Sums of squares for a spin-½ chain with XYY, YY and ZX terms

Each site n ∈ ℤ has a spin ½, with Pauli matrices Xₙ, Yₙ, Zₙ, and

H = Σₙ [−XₙYₙ₊₁Yₙ₊₂ − 0.5 YₙYₙ₊₁ + ZₙXₙ₊₁].

Bound the ground-state energy per site, e, by writing H as a constant plus squares.

Bounds are rounded outwards (lower ones down, upper ones up), but values after ≈ are rounded to the nearest. Gaps come from the printed numbers.

Term by term, e ≥ −2.5. Anticommuting terms do better, with a term shared among its translates where that helps: (0.5Z₁X₂ + 0.5Z₂X₃)² = 0.5 and (−0.5X₁Y₂Y₃ − 0.5Y₁Y₂ − 0.5X₂Y₃Y₄)² = 0.75, so e ≥ −√0.5 − √0.75 ≥ −1.574.

A square A†A has a nonnegative mean, and a Pauli string's lies in [−1, 1]. Write ≃ for equality once summed over translates.
A = 9 − 2X₃ − 3Y₂Y₃ + 6Z₃X₄ − 6X₁Y₂Y₃ has A†A = 166 + 36X₁ − 36X₃ − 54Y₂Y₃ + 108Z₃X₄ − 108X₁Y₂Y₃ ≃ 166 − 54Y₁Y₂ + 108Z₁X₂ − 108X₁Y₂Y₃.
The summand of H is then ≃ (1/108) A†A − 83/54, so e ≥ −83/54 ≈ −1.5370.

A better choice:
B = 3 + 3Z₁X₂ + 3Z₂X₃ + 2X₁Y₂Y₃ has B†B = 31 + 18Z₁X₂ + 18Z₂X₃ + 12X₁X₂Z₃ + 12X₁Y₂Y₃ − 12Y₁Z₂Y₃ ≃ 31 + 36Z₁X₂ + 12X₁X₂Z₃ + 12X₁Y₂Y₃ − 12Y₁Z₂Y₃.
C = 4 − X₃ − 2Y₂Y₃ + 2Z₃X₄ − 2X₁Y₂Y₃ − X₂Y₃Y₄ − X₃Y₄Y₅ has C†C = 31 + 8X₁ − 8X₃ − 16Y₂Y₃ + 16Z₃X₄ + 2Y₄Y₅ − 16X₁Y₂Y₃ − 4X₂X₃Z₄ − 8X₂Y₃Y₄ − 8X₃Y₄Y₅ + 4Y₃Z₄Y₅ ≃ 31 − 14Y₁Y₂ + 16Z₁X₂ − 4X₁X₂Z₃ − 32X₁Y₂Y₃ + 4Y₁Z₂Y₃.
The summand of H is then ≃ (1/84) B†B + (1/28) C†C − 31/21, so e ≥ −31/21 ≈ −1.4762.

Matrix-product states of bond dimension χ give e ≤ −1.230 (χ = 2), −1.258 (χ = 4) and −1.260 (χ = 8 to 32). From its unrounded means, the best has ⟨B†B⟩ = 8.3 and ⟨C†C⟩ = 3.28. With their weights these contribute 0.099 + 0.117 = 0.216, which up to rounding is its excess over −31/21. The best product state found has −0.813, which puts the correlation energy at about 0.447. Gaps to −1.260 below are fractions of that.

A semidefinite program finds the best squares built from all strings, of limited length, in a window of sites, with leftover terms of H bounded by their size:

most factors | most sites spanned | window | strings | e ≥ | gap | time
1 | 1 | 4 | 13 | −2.5 | 277% | 0.01 s
1 | 1 | 12 | 37 | −2.5 | 277% | 0.02 s
2 | 2 | 4 | 40 | −1.446 | 42% | 0.02 s
2 | 2 | 10 | 112 | −1.392 | 30% | 0.3 s
2 | 3 | 6 | 100 | −1.313 | 12% | 0.2 s
3 | 3 | 4 | 112 | −1.368 | 24% | 0.2 s
3 | 3 | 6 | 208 | −1.274 | 3.1% | 2 s
2 | 3 | 10 | 184 | −1.303 | 9.6% | 2 s

So −1.274 ≤ e ≤ −1.260. The lower bound comes from the row (3, 3, 6), by a separate certificate that is not printed. The row (2, 3, 6) falls from −1.313 to −1.343 when the squares may not use XₙYₙ₊₁ anywhere, −1.343 without Yₙ, −1.328 without Xₙ, −1.328 without Zₙ, −1.328 without XₙXₙ₊₁, −1.321 without XₙZₙ₊₁, −1.320 without YₙYₙ₊₁ and −1.318 without YₙZₙ₊₁. Other strings, which it uses no more than these, were not tested.

uncertified mean | best row's optimum | trial state
XₙYₙ₊₁Yₙ₊₂ | 0.465 | 0.442
YₙYₙ₊₁ | 0.452 | 0.491
ZₙXₙ₊₁ | −0.582 | −0.573
XₙXₙ₊₁Zₙ₊₂ | −0.406 | −0.380
YₙZₙ₊₁Yₙ₊₂ | 0.251 | 0.237